Certifying the spin gap of an octahedron in the Hubbard model

The six sites have one orbital each, and the 12 bonds are 1–2–3–4–5, 1–4, 1–5, 1–6, 2–5, 2–6, 3–5, 3–6 and 4–6. The Hamiltonian is H = −t Σ hᵢⱼ + U Σ nᵢ↑nᵢ↓, where hᵢⱼ = Σσ (c†ᵢσ cⱼσ + h.c.) hops along a bond. Here t = −1 and U = 2, so energies are in units of |t|.

For seven electrons in this finite lattice model, E(S) is the lowest energy with total spin S. Which spin lies lowest, and by how much?

Bounds are rounded outwards (lower ones down, upper ones up, after a tiny safety margin that can shift even round values). Gaps and percentages come from the rounded numbers.

The one-electron levels are −2 (twice), 0 (three times) and 4, so seven free electrons leave an open shell, with three in the three orbitals at 0. That level is spanned by |1⟩ − |3⟩, |2⟩ − |4⟩ and |5⟩ − |6⟩.

S | multiplets | free electrons | E(S) ≤ (numerical eigenvector)
1/2 | 210 | −8.00 | −4.879
3/2 | 84 | −8.00 | −4.806
5/2 | 6 | −2.00 | 0.001

The trial states suggest Δ = E(3/2) − E(1/2) ≈ 0.073, but a positive lower bound on Δ needs a lower bound on E(3/2) above −4.879. We minimize ⟨H⟩ over moments for which ⟨A†B⟩ is a positive semidefinite matrix, and verify the dual solution in interval arithmetic. The sector enters as ⟨A†Z⟩ = 0 for Z = Σnᵢ − 7 and the total Sᶻ − S and S⁺, which annihilate a multiplet's top state. Operators that lead to an impossible sector are set to annihilate the state. Moments are averaged over the 48 permutations of the sites that preserve H. Rung 0 draws A and B from 1, cᵢσ, nᵢ, nᵢ↑nᵢ↓, cᵢ↑cᵢ↓ and the spins Sᵢ, and each later rung adds a family, all together with adjoints, spin-rotated images and i ↔ j.

rung | added | moments | seconds | E(1/2) ≥ | E(3/2) ≥ | Δ ≥ | Δ ≤
0 | – | 23 and 23 | 0.09 | −6.001 | −6.001 | −1.122 | 1.195
1 | nᵢ↓cᵢ↑ on the 6 sites | 31 and 31 | 0.08 | −5.430 | −4.846 | 0.033 | 0.624
2 | Sᶻᵢcⱼ↑ + S⁻ᵢcⱼ↓ on the 12 bonds | 65 and 65 | 0.2 | −4.983 | −4.821 | 0.058 | 0.177
3 | Sᶻᵢcₖ↑ + S⁻ᵢcₖ↓ on the 3 pairs i, k two bonds apart | 76 and 76 | 0.2 | −4.922 | −4.809 | 0.070 | 0.116
4 | c†ⱼ↓cᵢ↑cᵢ↓ on the 12 bonds | 117 and 117 | 0.4 | −4.917 | −4.808 | 0.071 | 0.111
5 | nᵢcⱼ↑ on the 12 bonds | 165 and 165 | 1 | −4.907 | −4.807 | 0.072 | 0.101
6 | c†ᵢσ cⱼσ′ and cᵢσ cⱼσ′ on the 12 bonds | 179 and 179 | 1.2 | −4.890 | −4.807 | 0.072 | 0.084

Rung 1 is the first to prove Δ > 0, and the last bracket is 16% as wide as the expected gap. For the other spins, a certified diagonalization gives E(5/2) ≥ −0.001. So the ground state is a doublet, and these bounds put every other spin at least 0.072 higher. Here the sectors are small enough for verified Cholesky factorizations of H − E. With the numerical eigenvectors they give −4.8794 ≤ E(1/2) ≤ −4.8793 and −4.8061 ≤ E(3/2) ≤ −4.8060, so 0.0732 ≤ Δ ≤ 0.0734. The differences of each rung's two lower bounds, 0.584, 0.162, 0.113, 0.109, 0.100 and 0.083 from rung 1 on, are only estimates. At rung 6, a rotation-invariant mixture with only ⟨S²⟩ ≥ 15/4 has 88 moments and gives E(3/2) ≥ −4.814, a loss of 0.007. Keeping Sᶻ = 3/2 but dropping the condition on S⁺ gives −4.807, with no loss at these digits.

Some uncertified moments at rung 6, beside the symmetry-averaged trial states', are:

moment | S = 1/2, optimum | S = 1/2, trial | S = 3/2, optimum | S = 3/2, trial
⟨Sᶻ₁⟩ | 0.083 | 0.083 | 0.250 | 0.250
⟨h₁₂⟩ | −0.650 | −0.651 | −0.654 | −0.654
electrons per orbital at −2.000 | 1.984 | 1.984 | 1.988 | 1.988
electrons per orbital at 0.000 | 1.000 | 1.000 | 1.000 | 1.000
electrons per orbital at 4.000 | 0.033 | 0.031 | 0.024 | 0.024

For other values of U the first rungs give these lower bounds on Δ.

U | E(1/2) ≤ | E(3/2) ≤ | difference | rung 1 | rung 2 | rung 3 | rung 4 | rung 5 | rung 6
−8 | −28.527 | −22.656 | 5.871 | 5.761 | 5.766 | 5.833 | 5.845 | 5.870 | 5.870
−2 | −12.600 | −11.450 | 1.150 | 1.129 | 1.135 | 1.148 | 1.148 | 1.149 | 1.149
1 | −6.389 | −6.367 | 0.022 | 0.013 | 0.018 | 0.021 | 0.021 | 0.021 | 0.021
4 | −2.091 | −1.907 | 0.184 | 0.026 | 0.139 | 0.162 | 0.169 | 0.183 | 0.183
8 | 2.876 | 3.166 | 0.290 | −0.091 | 0.181 | 0.218 | 0.243 | 0.289 | 0.289
16 | 11.742 | 12.001 | 0.259 | −0.269 | 0.077 | 0.150 | 0.200 | 0.249 | 0.257